Using the spin of an open shell in a 2-RDM bound: 5 electrons in 5 orbitals of the radical [CH2][SiH2]C with its C1–Si bond stretched to 2.80 Å

The radical C₂H₇Si (SMILES [CH2][SiH2]C, with its heavy atoms numbered from the left), with its C1–Si bond stretched from 1.85 to 2.80 Å. Bond lengths in Å: C1–H5 1.08. We keep 5 electrons in 5 localized ROHF/cc-pVDZ orbitals of the doublet, and freeze the other 28. Filled in the mean field: 1 = σ(C1–H5), 2 = σ(C1–Si). Half filled: 3 = p(C1). Empty: 4 = σ*(C1–Si), 5 = σ*(C1–H5).

H = Σ h_pq E_pq + ½ Σ (pq|rs)(E_pq E_rs − δ_qr E_ps), where E_pq = a_p†a_q + b_p†b_q, and a and b annihilate up and down electrons. Our bounds are for this finite model, defined by these rounded integrals, with h_pq = h_qp, (pq|rs) = (qp|rs) = (rs|pq) and all others zero. All energies are in millihartree.
h11 = −2488, h22 = −1937, h33 = −2007, h44 = −1415, h55 = −1593, h12 = −170, h14 = 26, h15 = −224, h24 = −414, h25 = −52, h45 = −18
(11|11) = 697, (11|22) = 346, (11|33) = 470, (11|44) = 295, (11|55) = 636, (22|22) = 467, (22|33) = 400, (22|44) = 388, (22|55) = 352, (33|33) = 536, (33|44) = 328, (33|55) = 462, (44|44) = 376, (44|55) = 299, (55|55) = 634
(12|12) = 15, (13|13) = 42, (14|14) = 16, (15|15) = 149, (23|23) = 39, (24|24) = 114, (25|25) = 19, (34|34) = 16, (35|35) = 25, (45|45) = 15
(11|12) = 26, (11|14) = −31, (11|15) = 6, (11|24) = 113, (11|25) = 37, (11|45) = 4, (22|12) = 20, (22|14) = 18, (22|15) = 72, (22|24) = 78, (22|25) = −6, (22|45) = −6, (33|12) = 26, (33|14) = −9, (33|15) = 99, (33|24) = 130, (33|25) = 6, (33|45) = −15, (44|12) = 10, (44|14) = 15, (44|15) = 60, (44|24) = 26, (44|25) = −5, (44|45) = −7, (55|12) = 20, (55|14) = −28, (55|15) = −6, (55|24) = 119, (55|25) = 29
(12|14) = 10, (12|15) = 17, (12|24) = 18, (12|25) = 12, (12|45) = 8, (13|23) = 22, (13|34) = 8, (13|35) = 27, (14|15) = 8, (14|24) = −6, (14|25) = 6, (14|45) = 9, (15|24) = 40, (15|25) = −6, (15|45) = −16, (23|34) = 21, (23|35) = 14, (24|25) = 3, (24|45) = −7, (25|45) = 14, (34|35) = 5

How cheaply can we narrow the window on the energy E of the lowest doublet, and how much comes from its spin alone? The variational 2-RDM (two-electron reduced density matrix) lower bound, or bootstrap, is a semidefinite program. Its unknowns are the one- and two-body moments (expectation values), and it minimizes ⟨H⟩ under conditions that the true state meets. The moments that it finds, the minimizer, need not be those of any state. They can be taken real, and averaged over spin rotations and the changes of orbitals' signs that leave H unchanged. For an open shell, averaging over rotations makes the program smaller but the bound weaker. We start with the sum rules ⟨N⟩ = 5, ⟨E_pq N⟩ = 5⟨E_pq⟩ and ⟨S²⟩ = ¾, and with ⟨O†O⟩ ≥ 0 for every O that removes two electrons (the P condition), adds two (Q) or moves one (G). Our plan from the start is to take the state with Sz = S in place of the average over rotations. In the first step we compare that with some cheap conditions, and then we set a target for the gap. At each later step we try further conditions, going on to larger ones, up to a limit, if none gains much. We shortlist them by their results, and from that list keep the cheapest that meets the target, or else the cheapest that gains at least three quarters as much as the best.

For orbital 1, say, α1 = a1†a1, β1 = b1†b1, α1′ = 1 − α1, n1 = E11, m1 = 2 − n1, S1 is its spin, and s1 and d1 project on single and double occupation. A configuration lists the number of electrons in each orbital. The upper bound comes from a trial state, here the lowest doublet eigenvector, at −6723.422. Its main configurations, with their weights rounded down, are 22100 93.5%, 20120 3.3%, 21110 1.8%, 02102 0.67%, 12101 0.18%, 11111 0.15%. Numbers are computed in floating point unless they are called proved. Proved bounds are rounded outwards. Unproved energies and gains can be off by 1 in their last digit, as we round them so that they add up. Working uses the printed numbers, an expectation value given without working uses the unrounded moments, and a 0 may be a small number rounded.

Step 1. P, Q and G give −6729.425, which leaves a gap of 6.003. We show a few of the moments, rounded, in units of 10⁻⁴. We mostly pick ones that differ a lot from the trial state's, or that a test below depends on.
moment | meaning | trial state | minimizer
d5 | σ*(C1–H5) doubly occupied | 74 | 106
S1·S3 | spin correlation of σ(C1–H5) and p(C1) | −13 | −6
S2·S3 | spin correlation of σ(C1–Si) and p(C1) | −44 | 30
S3·S4 | spin correlation of p(C1) and σ*(C1–Si) | −125 | −30
S3·S5 | spin correlation of p(C1) and σ*(C1–H5) | −11 | −43
E51 | an electron from σ(C1–H5) to σ*(C1–H5) | 44 | 27
E51E42 | electrons from σ(C1–H5) to σ*(C1–H5) and from σ(C1–Si) to σ*(C1–Si) | −715 | −1076
Against the trial state, the minimizer changes the terms of H that move no electrons by +5.31. Among the others, it saves most on moving an electron from σ(C1–H5) to σ*(C1–H5) (−2.73), then two electrons from σ(C1–H5) and σ(C1–Si) to σ*(C1–Si) and σ*(C1–H5) (−2.62), then a pair from σ(C1–Si) to σ*(C1–Si) (−2.53).

In this step we search separately for inequalities that involve the total spin, and reserve up to two numbered tests for them, even if other kinds of test promise more. To find the other numbered tests, we scan thousands of simple inequalities and equations at the minimizer, and pick a few that it breaks, favouring short ones with a large estimated gain.

(1) Let T = S1 + S2, the spin of σ(C1–H5) and σ(C1–Si), and R = S − T. They must couple to spin ½, so T·S = ½(S² + T² − R²) is 0 if T² = 0, and otherwise has these ranges: T² = ¾, −¼ to ¾; T² = 2, −½ to 1. So T² − T·S ≥ 0.
⟨T·R⟩ = ⟨S1·S3 + S1·S4 + S1·S5 + S2·S3 + S2·S4 + S2·S5⟩ = −6 + 6 + (−6) + 30 + 5 + 6 = 35
With T·S = T² + T·R, ⟨T² − T·S⟩ = ⟨−T·R⟩ = −35, which is impossible. The trial state gives 31. Mixing in 35/66 ≈ 53% of the trial state would repair it, so alone it can close at most that much of the gap.

(2) While σ*(C1–H5) holds one electron, the other orbitals have spin 0 or 1, to make ½ in all. Then S5·S = ½(S² + S5² − (S − S5)²) is ¾ or −¼. So S5·S ≥ −¼ s5.
⟨S5·S⟩ = ⟨¾ s5 + S1·S5 + S2·S5 + S3·S5 + S4·S5⟩ = ¾(14) + (−6) + 6 + (−43) + (−19) = −51.5
⟨¼ s5 + S5·S⟩ = ¼(14) + (−51.5) = −48, which is impossible. The trial state gives 23.1. So alone it can close at most 48/71.1 ≈ 68% of the gap.

(3) W = 2 S3·S5 + S4·S5 vanishes unless σ*(C1–H5) has an unpaired electron. If only orbital 3 has one too, W ≥ −3/2, and if only 4 has, W ≥ −¾. If both have, W is ¾ in the quartet and −¾ ± ½√3 in the doublets. So, rounding down, W ≥ −(13/8) s5.
⟨(13/8) s5 + 2 S3·S5 + S4·S5⟩ = (13/8)(14) + 2(−43) + (−19) ≈ −82, which is impossible. The trial state gives 39.

Erdahl's T2 condition is ⟨O†O + OO†⟩ ≥ 0 for any sum O of products of a creator followed by two annihilators. The three-body terms cancel. Braces limit O to some orbitals. Three sets in braces give the orbitals for each of O's three factors. Doublet or quartet limits O to that spin. We can ask that a few orbitals have a positive reduced density matrix, with only the electron numbers and spins that the other orbitals can complete. Its higher moments are new unknowns, shared with any other condition on those orbitals.
A condition's cost is its number of Lagrange multipliers: one for an equation or inequality, and r(r + 1)/2 for each spin block with r rows, which makes 1000 for P, Q and G. Its least eigenvalue is that of its matrix at the current minimizer, in the moments' units, with a row for each distinct product of operators. Its gain is the rise in the bound when we add it and solve again. A density matrix has a row for each allowed state. Higher moments are chosen to make the least eigenvalue as large as possible, even where kept conditions share them.
Instead of averaging over rotations, we can take the member |ψ⟩ of the multiplet with Sz = S. Its up and down moments are then separate unknowns, the sum rules say that N↑ − 3, N↓ − 2 and S₊ = Σ a_p†b_p annihilate it, and each block has one change in Sz instead of one spin.
To search for good orbitals for a type of condition, we estimate the gains of many choices, solve with up to three of the most promising, and list the best. Other candidates may just take the orbitals of a numbered test. In all we solve with 14 conditions, and list 10.
condition | cost | least eigenvalue | gain
(1) alone | 1 | – | 0.106
(2) alone | 1 | – | 0.194
(2) for every choice of orbitals | 5 | – | 0.236
(3) for every choice of orbitals | 60 | – | 0.345
density matrix of {2,3,4} | 103 | −17 | 1.631
density matrix of {3,4,5} | 103 | −3.2 | 0.479
quartet T2 on {1,2,4,5} | 300 | −42 | 1.933
density matrices of {1,2,5}, {1,3,5} and {2,3,4} | 309 | −17 | 3.388
quartet T2 on {1,2,3,4,5}†{1,4,5}{2,4,5} | 465 | −42 | 1.948
P, Q and G for Sz = S | 2795 | – | 4.555
Taking Sz = S gains most in this table, but we put a low cap on the others' cost. Adding all of T1 instead, as defined below, would gain 5.315 at a cost of 875. As planned, we take Sz = S from now on, and the gap falls to 1.448. We set a target of 0.3.

Step 2.
moment | meaning | trial state | minimizer
m2n5 | holes in σ(C1–Si) times electrons in σ*(C1–H5) | 45 | 100
α3 − β3 | spin density of p(C1) | 9742 | 9723
α4 − β4 | spin density of σ*(C1–Si) | 58 | 75
S2·S5 | spin correlation of σ(C1–Si) and σ*(C1–H5) | 4 | 12
E51E42 | electrons from σ(C1–H5) to σ*(C1–H5) and from σ(C1–Si) to σ*(C1–Si) | −715 | −831

(4) The spin of σ(C1–Si) can couple to σ*(C1–H5) only while that holds one electron, and S2·S5 is −¾ in a singlet and ¼ in a triplet. So S2·S5 ≤ ¼ s5.
⟨¼ s5 − S2·S5⟩ = ¼(31) − 12 = −4.25, which is impossible. The trial state gives 6.4. So alone it can close at most 4.25/10.65 ≈ 40% of the gap.

(5) In a doublet, the spins of σ(C1–H5) and σ*(C1–H5) are correlated equally along every axis, since 3 S1z S5z − S1·S5 has spin 2, which can't couple ½ to ½.
⟨3 S1z S5z − S1·S5⟩ = ⟨−½ α1′α5 + ½ β1′α5 + ½ α1′β5 + a1†b5†b1a5 − ½ β1′β5⟩ = −½(94) + ½(93) + ½(79) + 3 − ½(92) = −4, which is impossible.

T1 is like T2, but for products of three annihilators. Spin-resolved P, Q and G count only the part of O|ψ⟩ whose spin equals its Sz = M ≥ 0. With O′ = [S₊, O] and O″ = [S₊, O′], its squared norm is ⟨O†O⟩ − ⟨O′†O′⟩/(2M + 2) + ⟨O″†O″⟩/(2(2M + 2)(2M + 3)). The quadrupole sum rules say that all two-body operators of spin 2 have zero expectation in a doublet.
We solve with 16 conditions, and list 11.
condition | cost | least eigenvalue | gain
(4) alone | 1 | – | 0.020
(4) for every choice of orbitals | 20 | – | 0.020
T1 on {5}{1,2}{1,2} | 32 | −12 | 0.155
quadrupole sum rules | 55 | – | 0.212
T1 on {1,2,5} | 92 | −13 | 0.223
T2 on {2,5} | 116 | −5.0 | 0.003
density matrix of {1,2,5} | 205 | – | 0.568
T2 on {1,2,4,5}†{1}{1,5} | 292 | −15 | 0.085
spin-resolved Q | 380 | −15 | 0.086
spin-resolved P | 380 | −15 | 0.100
spin-resolved G | 1600 | −38 | 0.495
We keep the density matrix of {1,2,5}, and the gap falls to 0.880.

Step 3.
moment | meaning | trial state | minimizer
n4n5 | electrons in σ*(C1–Si) times electrons in σ*(C1–H5) | 35 | 68
α2 − β2 | spin density of σ(C1–Si) | 174 | 182
α3 − β3 | spin density of p(C1) | 9742 | 9737
E31E53 | electrons from σ(C1–H5) to p(C1) and from p(C1) to σ*(C1–H5) | −616 | −691
E41E52 | electrons from σ(C1–H5) to σ*(C1–Si) and from σ(C1–Si) to σ*(C1–H5) | 111 | −27

(6) This tests the amplitude for moving an electron from σ(C1–H5) to σ*(C1–H5) with the T2 operators u = b5†a1a5, v = b2†a2a5, w = b3†a3a5 and x = b2†a1a4, writing (u,v) for ⟨u†v + vu†⟩.
(u,u) = ⟨α1α5β5′ + α1′α5′β5⟩ = ⟨α5 − α1′α5 + α1′β5 − α5β5⟩ = 108 − 92 + 80 − 83 = 13
(v,v) = ⟨α2β2′α5 + α2′β2α5′⟩ = ⟨α2′ − α2′β2′ − α2′α5 + β2′α5⟩ = 368 − 351 − 17 + 29 = 29
(w,w) = ⟨α3β3′α5 + α3′β3α5′⟩ = ⟨β3 − α3β3 + α3α5 − β3α5⟩ = 131 − 1 + 85 − 24 = 191
(x,x) = ⟨α1β2′α4 + α1′β2α4′⟩ = ⟨α1′ − α1′β2′ − α1′α4 + β2′α4⟩ = 101 − 28 − 25 + 472 = 520
(u,v) = ⟨−a2†b5†b2a1⟩ = −2
(u,w) = ⟨−a3†b5†b3a1⟩ = 53
(u,x) = ⟨−a4†b5†b2a5⟩ = 19
(v,w) = ⟨−a2†b3†b2a3⟩ = −28
(v,x) = ⟨a2†a5†a4a1⟩ = −84
(w,x) = 0
For O = 9u − 5v − 3w − x, (O,O) = 81(13) + 25(29) + 9(191) + 520 − 90(−2) − 54(53) − 18(19) + 30(−28) + 10(−84) + 6(0) = −687, which is impossible. The trial state gives 947. So alone it can close at most 687/1634 ≈ 42% of the gap.

(7) In a doublet, the spins of p(C1) and σ*(C1–H5) are correlated equally along every axis, since S3·S5 − 3 S3z S5z has spin 2, which can't couple ½ to ½.
⟨S3·S5 − 3 S3z S5z⟩ = ⟨−½ α3α5 + ½ β3α5 + ½ α3β5 − a3†b5†b3a5 − ½ β3β5⟩ = −½(85) + ½(24) + ½(77) − 7 − ½(17) = −7.5, which is impossible.

We solve with 16 conditions, and list 11.
condition | cost | least eigenvalue | gain
(6) alone | 1 | – | 0.035
(6) with any coefficients | 10 | −6.0 | 0.036
quadrupole sum rules | 55 | – | 0.272
T1 on {5}{1,5}{2,4} | 78 | −17 | 0.089
T1 on {1,4,5} | 92 | −5.5 | 0.025
T2 on {2,3} | 116 | −0.77 | 0.001
density matrix of {1,4,5} | 205 | – | 0.235
T2 on {3}†{1,5}{1,2,4,5} | 336 | −19 | 0.233
spin-resolved Q | 380 | −9.1 | 0.038
spin-resolved P | 380 | −9.3 | 0.035
spin-resolved G | 1600 | −21 | 0.297
The last addition has raised the gain of the quadrupole sum rules from 0.212 to 0.272. We keep the quadrupole sum rules, and the gap falls to 0.608.

Step 4.
moment | meaning | trial state | minimizer
n4n5 | electrons in σ*(C1–Si) times electrons in σ*(C1–H5) | 35 | 66
α4 − β4 | spin density of σ*(C1–Si) | 58 | 55
α5 − β5 | spin density of σ*(C1–H5) | 17 | 20
E23E53 | electrons from p(C1) to σ(C1–Si) and from p(C1) to σ*(C1–H5) | 0 | −8
E41E52 | electrons from σ(C1–H5) to σ*(C1–Si) and from σ(C1–Si) to σ*(C1–H5) | 111 | 33
Against the trial state, the minimizer changes the terms of H that move no electrons by +1.04. Among the others, it saves most on moving two electrons from σ(C1–H5) and σ(C1–Si) to σ*(C1–Si) and σ*(C1–H5) (−0.67), then a pair from σ(C1–H5) to σ*(C1–H5) (−0.40), then a pair from σ(C1–Si) to σ*(C1–Si) (−0.24).

T2′ extends T2 by letting each of its two squares add its own single annihilators, on any of the same orbitals, to O.
(8) This tests the amplitude for moving two electrons from p(C1) to σ(C1–Si) and σ*(C1–H5) with the T2′ operators u = a2†a3b3, v = α3′b5 and w = β3b5.
(u,u) = ⟨α2′α3β3 + α2α3′β3′⟩ = ⟨1 − α2′ − α3 − β3 + α2′α3 + α2′β3 + α3β3⟩ = 10000 − 368 − 9870 − 130 + 363 + 4 + 1 = 0
(v,v) = ⟨α3′β5 + α3′β5′⟩ = ⟨1 − α3⟩ = 10000 − 9870 = 130
(w,w) = ⟨β3β5 + β3β5′⟩ = ⟨β3⟩ = 130
(u,v) = ⟨a2†b5†b3a3⟩ = −6
(u,w) = ⟨−a2†b5†b3a3⟩ = 6
(v,w) = ⟨β3 − α3β3⟩ = 130 − 1 = 129
For O = u + v − w, (O,O) = 0 + 130 + 130 + 2(−6) − 2(6) − 2(129) = −22, which is impossible. The trial state gives 0.

We solve with 17 conditions, and list 12.
condition | cost | least eigenvalue | gain
(8) with any coefficients | 6 | −7.7 | 0.006
density matrix of {1,3} | 26 | – | 0.000
(8) for every choice of orbitals | 60 | – | 0.012
T1 on {1}{1,4}{2,5} | 78 | −5.5 | 0.020
T1 on {3,4,5} | 92 | −8.9 | 0.014
T2 on {3}†{2,4}{1,2,4,5} | 336 | −9.6 | 0.061
spin-resolved P | 380 | −2.2 | 0.012
spin-resolved Q | 380 | −1.8 | 0.028
T1 on {1,2,4,5} | 620 | −15 | 0.504
T2 on {1,5}†{1,2,4}{1,2,4} | 642 | −9.0 | 0.045
density matrices of {1,2,4}, {1,4,5}, {2,3,5} and {2,4,5} | 820 | – | 0.323
spin-resolved G | 1600 | −10 | 0.137
We keep T1 on {1,2,4,5}, and the gap falls to 0.104.

That meets the target. All three spin-resolved conditions and the quadrupole sum rules, in place of our additions, would leave 0.846. Leaving out each addition in turn would lose 0.037, 0.065 and 0.504. So the density matrix of {1,2,5}, the costliest that the target can spare, could now be dropped, which would save 205 and leave a gap of 0.141. For comparison, P, Q and G for Sz = S would leave 0.096 with all of T1 at a cost of 2660, or 0.004 with all of T2′ at a cost of 36960.

For the conditions that we kept, the Lagrange multipliers write H as a constant plus terms with nonnegative expectation values (a sum-of-squares certificate, too long to print). Rounding them and the trial state, checking in exact arithmetic and rounding the result outwards proves −6723.526 ≤ E ≤ −6723.422.
Evaluating the certificate in the trial state shows where the remaining gap is, rounded so as to add up: 0.007 in P, 0.010 in Q, 0.079 in G, 0.003 in the density matrix of {1,2,5} and 0.005 in T1 on {1,2,4,5}. The other condition has under 0.001.